Proving the ground-state spin of an eight-dot piece of the triangular lattice as a hopping varies

The dots, with one orbital each, lie on a triangular grid:

 1   2   3   4
   5   6       7   8

The 10 nearest-neighbour bonds are 1–2–3–4, 5–6, 7–8, 1–5, 2–5, 2–6, 3–6 and 4–7. The Hamiltonian is H = −t Σ hᵢⱼ + U Σ nᵢ↑nᵢ↓ + Σ Vᵢⱼnᵢnⱼ, where hᵢⱼ = Σσ (c†ᵢσ cⱼσ + h.c.) hops along a bond. Here t = 1 and U = 6, so energies are in units of t. The last sum has each pair of dots once. At r spacings apart, Vᵢⱼ is 1/r rounded to 0.01.

Let H(λ) be this Hamiltonian with the hopping on 3–6 multiplied by λ. E(S) is the finite model's lowest energy with 10 electrons and total spin S. Which spin is lowest at each point of 1.2 ≤ λ ≤ 2.4?

Lower bounds are rounded down, intervals where the spin is proved are rounded inwards, and those that contain a crossing outwards. Percentages come from the printed intervals.

Values on a grid prove nothing in between, but each E is a minimum of functions linear in λ, and so is concave. It therefore lies above the chord through any two lower bounds, between their points, and below the straight line ⟨H(λ)⟩ of any one trial state, whose slope is that state's hopping energy on the scaled bonds per unit λ. The lower bounds below come from verified Cholesky factorizations (the numbers of multiplets are 1176 for S = 0 and 1512 for S = 1; 4.3 s in all), and the lines from the lowest state at each point, rounded upwards.

λ | E(0) ≥ | line above E(0) | E(1) ≥ | line above E(1) | other spins ≥
1.2 | 31.7557 | 32.4724 − 0.5971λ | 32.0219 | 33.0461 − 0.8533λ | 32.5848
1.8 | 31.2773 | 33.0882 − 1.0059λ | 31.3037 | 33.8632 − 1.4218λ | 31.9020
1.9 | 31.1733 | 33.2173 − 1.0757λ | 31.1592 | 33.9463 − 1.4668λ | 31.7606
2.4 | 30.5538 | 33.8879 − 1.3891λ | 30.3831 | 34.2781 − 1.6228λ | 30.9918

The lines above E(0) from λ = 1.2 and 1.8 meet at λ ≈ 1.50636, at a height of 31.5730. The nearest rival chord, under E(1), is at 31.6552 there and clears both ends too, so S = 0 on that whole interval. Between λ = 1.8 and 1.9, the chord under E(1) minus the line 33.0882 − 1.0059λ above E(0) goes from 0.02612 to −0.01779, which gives S = 0 from 1.8 up to 1.859. Between λ = 1.9 and 1.8, the chord under E(0) minus the line 33.9463 − 1.4668λ above E(1) goes from 0.01392 to −0.02876, which gives S = 1 from 1.9 down to 1.868. The points were chosen one at a time, each near the middle of a long stretch that was still open. Using every interval's chords and the lines from its two ends, they decide this much:

point added | proved | share of the range left open
1.2 and 2.4 | S = 0 on (1.2, 1.54); S = 1 on (2.13, 2.4) | 49%
1.8 | S = 0 on (1.2, 1.849); S = 1 on (1.924, 2.4) | 6.3%
1.9 | S = 0 on (1.2, 1.861); S = 1 on (1.868, 2.4) | 0.58%

The singlet and the triplet cross somewhere in 1.861 ≤ λ ≤ 1.868. At λ = 1.9 their lines' slopes are −1.0757 and −1.4668, so raising λ favours the triplet.